Certifying the spin gap of a C₉H₉ anion with one square in the Pariser–Parr–Pople model

The neutral parent is C₉H₉, with the SMILES [CH2]C([CH2])=CC1=CC([CH2])=C1. Its nine carbons, numbered in that order, have one π orbital each, and the nine bonds are 1–2–3, 4–5–6–7–8, 2–4, 5–9 and 7–9. The Hamiltonian is H = −t Σ hᵢⱼ + U Σ nᵢ↑nᵢ↓ + Σ Vᵢⱼ(nᵢ − 1)(nⱼ − 1), where hᵢⱼ = Σσ (c†ᵢσ cⱼσ + h.c.) hops along a bond. Here t = 2.4 eV and U = 11.13 eV. The geometry is idealized as flat, with bonds of 1.4 Å, regular rings, radial bonds from the rings and 120° angles in the chains; 1–2–4–5 and 2–4–5–9 are trans. The last sum has each pair of atoms once. At r Å apart, Vᵢⱼ is the Mataga–Nishimoto form U/(1 + Ur/14.4) rounded to 0.01 eV, which at the shortest distances gives 5.35 eV at 1.40 Å, 4.40 eV at 1.98 Å and 3.87 eV at 2.425 Å.

For 10 π electrons in this finite lattice model, E(S) is the lowest energy with total spin S. Which spin lies lowest, and by how much?

Bounds are rounded outwards (lower ones down, upper ones up). Gaps and ratios come from the rounded numbers.

The Hückel levels are ±5.492, ±4.157, ±2.098 and 0 (three times) eV, so 10 free electrons leave an open shell, with four in the three orbitals at 0 eV. That level is spanned by |1⟩ − |3⟩, |1⟩ − |4⟩ + |6⟩ − |8⟩ and |6⟩ − |9⟩. The table has the first four of the five possible spins.

S | multiplets | free electrons | E(S) ≤ (Lanczos vector)
0 | 5,292 | −23.49 | −5.6122
1 | 7,560 | −23.49 | −5.5630
2 | 2,700 | −21.40 | −4.4584
3 | 315 | −15.14 | −0.3319

The trial states suggest Δ = E(1) − E(0) ≈ 0.0492 eV, but a positive lower bound on Δ needs a lower bound on E(1) above −5.6122 eV. We minimize ⟨H⟩ over moments for which ⟨A†B⟩ is a positive semidefinite matrix, and verify the dual solution in interval arithmetic. The sector enters as ⟨A†Z⟩ = 0 for Z = Σnᵢ − 10 and the total Sᶻ − S and S⁺, which annihilate a multiplet's top state. Rung 0 draws A and B from 1, cᵢσ, nᵢ, nᵢ↑nᵢ↓, cᵢ↑cᵢ↓ and the spins Sᵢ, and each later rung adds a family, all together with adjoints, spin-rotated images and i ↔ j.

rung | added | moments | seconds | E(0) ≥ | E(1) ≥ | Δ ≥ | Δ ≤
0 | – | 270 and 495 | 0.3 | −13.1408 | −13.1408 | −7.5286 | 7.5778
1 | nᵢ↓cᵢ↑ on the 9 atoms | 378 and 711 | 0.5 | −9.0972 | −8.4702 | −2.8580 | 3.5342
2 | c†ᵢσ cⱼσ′ and cᵢσ cⱼσ′ on the 9 bonds | 804 and 1851 | 5.4 | −7.8297 | −7.2518 | −1.6396 | 2.2667
3 | Sᶻᵢcⱼ↑ + S⁻ᵢcⱼ↓ on the 9 bonds | 1152 and 2547 | 11 | −6.8925 | −6.6093 | −0.9971 | 1.3295
4 | nᵢcⱼ↑ on the 9 bonds | 1698 and 3667 | 33 | −6.6810 | −6.4323 | −0.8201 | 1.1180

No rung proves Δ > 0: the last leaves 0.8693 eV between the bounds on E(1), which is 18 times the expected gap. The differences of each rung's two lower bounds, 0.6270, 0.5779, 0.2832 and 0.2487 eV from rung 1 on, are only estimates. At rung 2, a rotation-invariant mixture with only ⟨S²⟩ ≥ 2 has 804 moments and gives E(1) ≥ −7.8788 eV, a loss of 0.6270 eV. Keeping Sᶻ = 1 but dropping the condition on S⁺ gives −7.3052 eV, a loss of 0.0534 eV.

Some uncertified moments at rung 4, beside the trial states', are:

moment | S = 0, optimum | S = 0, trial | S = 1, optimum | S = 1, trial
⟨Sᶻ₁⟩ | 0.000 | 0.000 | 0.221 | 0.278
⟨Sᶻ₂⟩ | 0.000 | 0.000 | −0.028 | −0.057
⟨Sᶻ₃⟩ | 0.000 | 0.000 | 0.245 | 0.290
⟨Sᶻ₄⟩ | 0.000 | 0.000 | 0.060 | 0.003
⟨Sᶻ₅⟩ | 0.000 | 0.000 | −0.005 | −0.032
⟨Sᶻ₆⟩ | 0.000 | 0.000 | 0.216 | 0.279
⟨Sᶻ₇⟩ | 0.000 | 0.000 | −0.010 | −0.019
⟨Sᶻ₈⟩ | 0.000 | 0.000 | 0.092 | −0.015
⟨h₁₂⟩ | 1.103 | 1.079 | 1.092 | 1.091
⟨h₂₃⟩ | 1.081 | 1.067 | 1.060 | 1.074
⟨h₂₄⟩ | 0.928 | 0.949 | 0.949 | 0.924
⟨h₄₅⟩ | 1.168 | 1.196 | 1.142 | 1.200
⟨h₅₆⟩ | 0.864 | 0.875 | 0.863 | 0.876
⟨h₅₉⟩ | 0.870 | 0.882 | 0.868 | 0.882
⟨h₆₇⟩ | 0.833 | 0.772 | 0.839 | 0.778
⟨h₇₈⟩ | 1.301 | 1.411 | 1.263 | 1.395
electrons per orbital at −4.157 | 1.957 | 1.943 | 1.952 | 1.938
electrons per orbital at −2.098 | 1.905 | 1.919 | 1.895 | 1.915
electrons per orbital at 0.000 | 1.252 | 1.266 | 1.236 | 1.271
electrons per orbital at 2.098 | 0.214 | 0.202 | 0.289 | 0.196

For the plain Hubbard model on the same graph, in units of t, the first rungs give these lower bounds on Δ.

model | E(0) ≤ | E(1) ≤ | difference | rung 1 | rung 2 | rung 3
Hubbard, U = 1t | −7.391 | −7.385 | 0.006 | −0.143 | −0.136 | −0.073
Hubbard, U = 2t | −5.290 | −5.275 | 0.015 | −0.459 | −0.394 | −0.194
Hubbard, U = 4t | −1.775 | −1.747 | 0.028 | −0.983 | −0.801 | −0.405